Delsarte–Yudin bounds for 110 pure states on ℂP⁷ with the Yukawa repulsion exp(−4r)/r

N = 110 pure states of a system with 8 levels act as classical particles. Unit vectors x and y have the distance r = √(1 − |⟨x,y⟩|²). The energy E sums exp(−4r)/r over all 5995 pairs, and E₀ is its minimum.

Bounds are rounded outwards (lower ones down, upper ones up). Gaps come from the printed bounds, and shares of the gap are rounded so that they add up.

Write exp(−4r)/r as f(t), with t = |⟨x,y⟩|². The zonal polynomials of ℂP⁷ are P₁ = (8t − 1)/7, P₂ = (45t² − 18t + 1)/28, P₃ = (220t³ − 165t² + 30t − 1)/84, P₄ = (1001t⁴ − 1144t³ + 396t² − 44t + 1)/210, … By the addition theorem, each structure factor S_k = 1 + (1/55) Σ_pairs P_k(t) is a sum of squares. For h = Σ c_k P_k,
E = 6050 c₀ − 55 h(1) + Σ_pairs (f − h) + 55 Σ_(k≥1) c_k S_k,
so E₀ ≥ 6050 c₀ − 55 h(1) if h ≤ f and c₁, c₂, … ≥ 0.

Where should h touch f? The uniform moments are ⟨t^j⟩ = 1/8, 1/36, 1/120, … If S₁ to S_m vanished, a particle's 109 partners would have Σ t^j = 110⟨t^j⟩ − 1 = 51/4, 37/18, −1/12, … up to j = m. Rule m, the Gauss or Radau quadrature for these sums, puts w partners at each root t of a polynomial. As f's derivatives are nonnegative, its Hermite interpolant there is an h ≤ f. Each has c_k ≥ 0, and proves E₀ ≥ 55 Σ w f. The last column is the rule's own 1 + Σ w P_(m+1)(t), which no real configuration can make negative. All entries are calculated from the unrounded t and w.
m | polynomial | t (w) | f(t) | lower bound | S_(m+1)
1 | 436t − 51 | 0.117 (109) | 0.02481 | 148.72 | −0.91
2 | t(459t − 74) | 0 (29.92), 0.161 (79.08) | 0.01832, 0.02800 | 151.932 | 1.1
At m = 3, 1035t² + 594t − 89 has a root outside (0, 1). Rule 2 has S₄ = 1.2, S₅ = 0.85, S₆ = 1.1, S₇ = 0.97, S₈ = 1.0, and nothing negative up to k = 14, so by duality those degrees add nothing.

For an explicit h of degree 2, round the nodes to 0, 0.15, 0.15 (doubled where h is tangent). Calculated unrounded and shown to 7 decimals, f's divided differences are
order 0: 0.0183156, 0.0271451, 0.0271451
order 1: 0.0588631, 0.0748537
order 2: 0.1066039
h = 0.0183156 + 0.0588631t + 0.1066039t(t − 0.15)
= 0.0183156 + 0.0428726t + 0.1066039t²
= 0.0266359 + 0.0748248 P₁ + 0.0663313 P₂.
Here f − h = t(t − 0.15)² f⁽³⁾(ξ)/6 ≥ 0, h(1) = 0.167792 and E₀ ≥ 151.91.

The best of 155 numerical descents has, numerically, 110 inequivalent sites, with t from 2×10⁻⁵ to 0.260. Its verified energy gives 151.932 ≤ E₀ ≤ 152.230. Random positions average 163.97, so the correlation energy (the amount that the upper bound saves) is 11.74. Relative to the correlation energy, the gap is 30% at degree 1 and 2.5% at 2.

Of the remaining gap of 0.298, Σ (f − h) supplies 94.4% (all shares are uncertified, and from unrounded values). Here the trial's pairs are assigned to the relaxed optimum's nearest shell in t:
r | partners, relaxed | partners, trial | share of gap
0.916 | 79.1 | 71.58 | 56.2%
1.000 | 29.9 | 37.42 | 38.2%
The S_k supply 5.6%. Forbidding P_k at degree 2 adds the last column to the relative gap. A 0 means zero within the solvers' tolerance.
k | c_k | relaxed S_k | trial S_k | share of gap | loss
1 | 0.0756 | 0 | 3.5×10⁻⁵ | under 0.1% | 359%
2 | 0.0686 | 0 | 0.0044 | 5.6% | 27%

No slack term can exceed the gap, so a ground state has every r ≥ 0.42 (by interval bounds on the last f − h; the trial's least is 0.860) and S₁ ≤ 0.298/(55c₁) ≤ 0.072.